A one-dimensional cluster ABCD with contact forces

The real line holds one particle A of mass 2, one particle B of mass 1, one particle C of mass 1 and one particle D of mass 1. H = Σpᵢ²/2mᵢ + Σgᵢⱼδ(xᵢ − xⱼ) over six pairs (ħ = 1), where g(AB) = −4, g(AC) = −3, g(AD) = 1, g(BC) = −4, g(BD) = 2 and g(CD) = −4. Is ABCD stable, and where is the bottom E of its spectrum?

Decimal bounds, including those on the margin of stability, are rounded outwards (lower ones down, upper ones up). Percentages come from the printed bounds.

A pair of reduced mass μ has the cusp exp(−κ|x|), with κ = −μg: κ(AB) = 4 × 2/3 = 8/3, κ(AC) = 3 × 2/3 = 2, κ(AD) = −1 × 2/3 = −2/3, κ(BC) = 4 × 1/2 = 2, κ(BD) = −2 × 1/2 = −1 and κ(CD) = 4 × 1/2 = 2. So AB is bound at −½ × 8/3 × 4 = −16/3, AC is bound at −½ × 2 × 3 = −3, BC is bound at −½ × 2 × 4 = −4 and CD is bound at −½ × 2 × 4 = −4.

Hall–Post: the internal kinetic energy is the sum of the pairs' relative ones with weights (mᵢ + mⱼ)/5, and each weight divides that pair's energy. Dropping the AD and BD repulsion leaves E ≥ −(16/3)/(3/5) − 3/(3/5) − 4/(2/5) − 4/(2/5) = −305/9 ≥ −33.8889.

Barta: E is at least the least Hψ/ψ of any positive ψ. The product ψ of the six cusps cancels every δ, and decays in each gap at the rate a = Σκ of the pairs spanning it. With vᵢ = −∂ᵢ ln ψ/mᵢ, the twelve orderings up to reflection have
ordering | a | v | Hψ/ψ = −Σ½mv² | probability, rounded to sum to 1
ABCD | 4, 7/3, 1/3 | −2, 5/3, 2, 1/3 | −67/9 | 0.2704
ABDC | 4, 7/3, 6 | −2, 5/3, −11/3, 6 | −271/9 | 0.0150
ACBD | 4, 6, 1/3 | −2, −2, 17/3, 1/3 | −199/9 | 0.1051
ACDB | 4, 6, 11/3 | −2, −2, 7/3, 11/3 | −139/9 | 0.0096
ADBC | 4, 17/3, 6 | −2, −5/3, −1/3, 6 | −211/9 | 0.0062
ADCB | 4, 17/3, 11/3 | −2, −5/3, 2, 11/3 | −127/9 | 0.0101
BACD | 11/3, 7/3, 1/3 | −11/3, 2/3, 2, 1/3 | −83/9 | 0.2950
BADC | 11/3, 7/3, 6 | −11/3, 2/3, −11/3, 6 | −287/9 | 0.0164
BCAD | 11/3, 17/3, 1/3 | −11/3, −2, 8/3, 1/3 | −143/9 | 0.1215
BDAC | 11/3, 6, 6 | −11/3, −7/3, 0, 6 | −247/9 | 0.0064
CABD | 6, 6, 1/3 | −6, 0, 17/3, 1/3 | −307/9 | 0.0701
CBAD | 6, 17/3, 1/3 | −6, 1/3, 8/3, 1/3 | −227/9 | 0.0742
The least value, in CABD, proves E ≥ −307/9 ≥ −34.1112. The probabilities go as 1/Πa, and averaging with their unrounded values gives E ≤ −51946/3501 ≤ −14.8374.

The v need not be a gradient. Squaring ∂ᵢ + mᵢvᵢ proves E ≥ −max Σ½mv² whenever the separation speeds of two neighbours, before and after their exchange, add up to at least −2g: 8 for AB, 6 for AC, −2 for AD, 8 for BC, −4 for BD and 8 for CD. The optimum rounds to this, with v reversed and negated in mirror images.
ordering | v | Σ½mv²
ABCD | −3.09, 0.14, 2.68, 3.38 | 18.8613
ABDC | −1.53, 2.5, −3.36, 3.94 | 18.8725
ACBD | −2.46, −0.42, 5.04, 0.32 | 18.8918
ACDB | −2.59, −1.44, 2.96, 3.68 | 18.8969
ADBC | −1.93, −1.63, 0.23, 5.25 | 18.86105
ADCB | −2.2, −1.93, 1.67, 4.65 | 18.90815
BACD | −4.91, −0.14, 2.27, 2.92 | 18.9133
BADC | −2.83, 1.14, −3.39, 3.96 | 18.8909
BCAD | −4.76, −0.94, 2.65, 0.38 | 18.8653
BDAC | −2.7, −2.43, 0.1, 4.95 | 18.8587
CABD | −4.2, −0.24, 4.47, 0.2 | 18.88805
CBAD | −4.86, −0.68, 2.61, 0.31 | 18.90115
In CABD, for instance, CA has 3.96 + 2.04 = 6 with ACBD, AB has 4.71 + 3.29 = 8 with CBAD and BD has −4.27 + 0.27 = −4 with CADB. Hence E ≥ −18.9133.

For an upper bound, let the rate in a gap depend freely on the two groups that it separates: a = 4.9 for A–BCD, 4.3 for B–ACD, 5.1 for C–ABD, 1.3 for D–ABC, 3.9 for AB–CD, 5.9 for AC–BD and 5.8 for AD–BC.
ordering | probability | v | Σ½mv² | contacts Σga
ABCD | 0.1623 | −2.45, 1, 2.6, 1.3 | 10.73 | −19.6 − 15.6 − 5.2 = −40.4
ABDC | 0.0414 | −2.45, 1, −1.2, 5.1 | 20.23 | −19.6 + 7.8 − 20.4 = −32.2
ACBD | 0.1073 | −2.45, −1, 4.6, 1.3 | 17.93 | −14.7 − 23.6 + 2.6 = −35.7
ACDB | 0.0324 | −2.45, −1, 1.6, 4.3 | 17.03 | −14.7 − 23.6 + 8.6 = −29.7
ADBC | 0.0278 | −2.45, −0.9, 0.7, 5.1 | 19.66 | 4.9 + 11.6 − 20.4 = −3.9
ADCB | 0.0330 | −2.45, −0.9, 1.5, 4.3 | 16.78 | 4.9 − 23.2 − 17.2 = −35.5
BACD | 0.1850 | −4.3, 0.2, 2.6, 1.3 | 13.51 | −17.2 − 11.7 − 5.2 = −34.1
BADC | 0.0472 | −4.3, 0.2, −1.2, 5.1 | 23.01 | −17.2 + 3.9 − 20.4 = −33.7
BCAD | 0.1244 | −4.3, −1.5, 2.25, 1.3 | 16.28 | −17.2 − 17.4 + 1.3 = −33.3
BDAC | 0.0312 | −4.3, −1.6, 0.4, 5.1 | 23.69 | 8.6 + 5.9 − 15.3 = −0.8
CABD | 0.1031 | −5.1, −0.4, 4.6, 1.3 | 24.59 | −15.3 − 23.6 + 2.6 = −36.3
CBAD | 0.1049 | −5.1, −0.7, 2.25, 1.3 | 19.16 | −20.4 − 23.2 + 1.3 = −42.3
The unrounded entries give E ≤ −17.1618, and sums of 3, 8 and 24 such functions give −17.3217, −17.5605 and −17.6179 (1.0 s).

Against E ≤ −17.6179, relative gaps are 92% for Hall–Post, 94% for Barta and 7.2% for the unrounded v, whose bound is −18.8864 (30 ms). Dropping the AD repulsion lowers that to −19.493. Dropping the BD repulsion lowers that to −20.345. Uncertified, the optimum's multipliers (and the trial state) give probability 0.138 (0.168) to BACD, 0.109 (0.146) to ABCD and 0.125 (0.121) to BCAD, the trial state's three likeliest orderings, while ⟨δ⟩ is 3.28 (3.23) for AB, 2.75 (2.81) for AC, 0.29 (0.85) for AD, 2.61 (2.64) for BC, 0.24 (0.77) for BD and 1.68 (1.42) for CD.

The same bound on the fragments gives thresholds of at least −16.4172 for D + ABC, −28/3 for AB + CD, at least −7.2074 for A + BCD, at least −6.8588 for B + ACD, at least −5.3334 for C + ABD, −4 for AD + BC and −3 for AC + BD. So ABCD is stable, by at least 1.2007, or about 6.8% of |E|.